Ground-state bootstrap of coupled anharmonic modes

On the whole of ℝ², with ħ = 1, H = 0.5p_x² + p_y² + V and
  V = x² + 0.5x⁴ + 0.5y² + 0.5y⁴ + x²y² − 0.1y³.
Bound the ground energy E₀ on both sides.

Bounds, including derived ones, are rounded outwards (lower ones down, upper ones up). Widths, growth factors and percentages come from the printed numbers, and keep two significant digits.

The ground state is invariant under x → −x. The partial derivatives of V are
  V_x = 2x³ + 2xy² + 2x
  V_y = 2x²y + 2y³ − 0.3y² + y
Stationarity, ⟨[H, O]⟩ = 0, gives
  O = xp_x: ⟨p_x²⟩ = 2⟨x⁴⟩ + 2⟨x²y²⟩ + 2⟨x²⟩
  O = yp_y: ⟨p_y²⟩ = ⟨x²y²⟩ + ⟨y⁴⟩ − 0.15⟨y³⟩ + 0.5⟨y²⟩
  O = p_y: 2⟨x²y⟩ + 2⟨y³⟩ − 0.3⟨y²⟩ + ⟨y⟩ = 0
So E₀ = ⟨ε⟩, with ε = 1.5x⁴ + 3x²y² + 1.5y⁴ − 0.25y³ + 2x² + y².

Every state has ⟨O†O⟩ ≥ 0, and the ground state also has ⟨O†[H, O]⟩ ≥ 0, as O cannot lower its energy. For O = ∂_x + W, with a polynomial W, these are ⟨P⟩ ≥ 0 and ⟨N⟩ ≥ 0, where
  P = xV_x + W² − W_x, N = ½V_xx − 2WV_x + 0.5W_x² + W_y², and likewise in the other variables, with their own ⟨p²⟩ from above as the first term of P.

From below:
  O = ∂_x + 1.9x: P₁ = 2x⁴ + 2x²y² + 5.61x² − 1.9
  O = ∂_y + 1.1y: P₂ = x²y² + y⁴ − 0.15y³ + 1.71y² − 1.1
  ε − 0.5P₁ − P₂ = 0.5x⁴ + x²y² + 0.5y⁴ − 0.1y³ − 0.805x² − 0.71y² + 2.05
This equals 1.72 + 0.068x²y² + vᵀGv, where the positive pivots of G's Gaussian elimination show that it is a sum of squares:
  v = (y², x², y, 1), G = [0.5, 0.466, −0.05, −0.38; 0.466, 0.5, 0, −0.4025; −0.05, 0, 0.05, 0; −0.38, −0.4025, 0, 0.33], pivots ≈ 0.50, 0.066, 0.012, 0.0045
Hence E₀ ≥ 1.72.

From above:
  O = ∂_x + 2.2x − 0.12xy: N₃ = 0.48x⁴y + 0.48x²y³ − 8.8x⁴ − 8.8x²y² + 0.48x²y − 5.7856x² + 1.0072y² − 0.264y + 3.42
  O = ∂_y + 1.6y + 0.08x²: N₄ = −0.32x⁴y − 0.32x²y³ − 6.352x²y² − 6.4y⁴ − 0.16x²y + 0.96y³ + 1.0128x² − 0.2y² − 0.3y + 3.06
  −ε − 0.234N₃ − 0.351N₄ − 0.039V_y = 0.5592x⁴ + 1.288752x²y² + 0.7464y⁴ − 0.13416x²y − 0.16496y³ − 1.0016624x² − 1.1537848y² + 0.128076y − 1.87434
This equals −2.34 + 0.0256x²y² + vᵀGv:
  v = (y², x², y, 1), G = [0.7464, 0.631576, −0.08248, −0.584; 0.631576, 0.5592, −0.06708, −0.5008312; −0.08248, −0.06708, 0.0142152, 0.064038; −0.584, −0.5008312, 0.064038, 0.46566], pivots ≈ 0.75, 0.025, 0.0048, 0.0069
Hence E₀ ≤ 2.34.

Give weight 1 to x and y and weight 2 to each momentum. Both conditions, for all O up to a total weight, and stationarity, for products of two such O, form a semidefinite program in the moments. Its least and greatest ⟨H⟩ bound E₀, and its duals are checked exactly. The width between the bounds is relative to the zero-point energy, E₀ − min V ≈ 1.99.

constraints | free moments | lower | upper | width | seconds
⟨V⟩ with position moments only | 8 | −0.0001 | none | — | 0.02
weight 2, without ⟨O†[H, O]⟩ ≥ 0 | 7 | 1.77 | none | — | 0.02
weight 2 (8 operators) | 9 | 1.77 | 2.33 | 0.28 | 0.03
weight 3 (16 operators) | 19 | 1.9864 | 2.003 | 0.0083 | 0.06
weight 4 (30 operators) | 29 | 1.9875822 | 1.987664 | 4.1×10⁻⁵ | 0.2
weight 5 (50 operators) | 47 | 1.98758474 | 1.98758478 | 2.0×10⁻⁸ | 0.6

Trial states give E₀ ≤ 1.9902 (Hartree product) and E₀ ≤ 1.98758475 (44 oscillator states a variable). The bootstrap's upper bound passes the first at weight 4.

With constraints left out at weight 4, each bound's distance from the opposite end of the best interval, [1.98758474, 1.98758475], grows by the factor in brackets:

restriction | lower | upper
no product of two momenta | 1.987551 (×13) | 1.98770 (×1.5)
⟨O†[H, O]⟩ ≥ 0 only to weight 3, stationarity kept | 1.9864 (×460) | 2.003 (×190)
⟨O†O⟩ only to weight 3 | 1.98694 (×250) | 1.9905 (×37)
no O of weight 4 acts on x | 1.98731 (×110) | 1.9948 (×91)
no O of weight 4 acts on y | 1.98664 (×370) | 1.9966 (×110)

The same constraints bound other means. The further columns are uncertified.

mean of | certified at weight 4 | a loose optimum at weight 2, without ⟨O†[H, O]⟩ ≥ 0 | Hartree product state
y | [0.02932, 0.02940] | 0.032 | 0.029
x² | [0.24663, 0.24668] | 0.27 | 0.25
y² | [0.37757, 0.37771] | 0.45 | 0.38
x²y² | [0.08808, 0.08815] | 0.067 | 0.092
x⁴ | [0.17467, 0.17479] | 0.13 | 0.17
p_x² | [1.01894, 1.01901] | 0.93 | 1.02

The covariance of x² and y² is in [−0.00510, −0.00497], so they are anticorrelated. A Gaussian with variances 0.24 and 0.37, centred at (0, 0.03), gives E₀ ≤ 2.0004, above the best upper bound by 0.64% of the zero-point energy. The harmonic approximation min V + ½Σω, with min V ≈ 0 and ω ≈ 1.41, 1.41, gives 1.41, which is provably too low.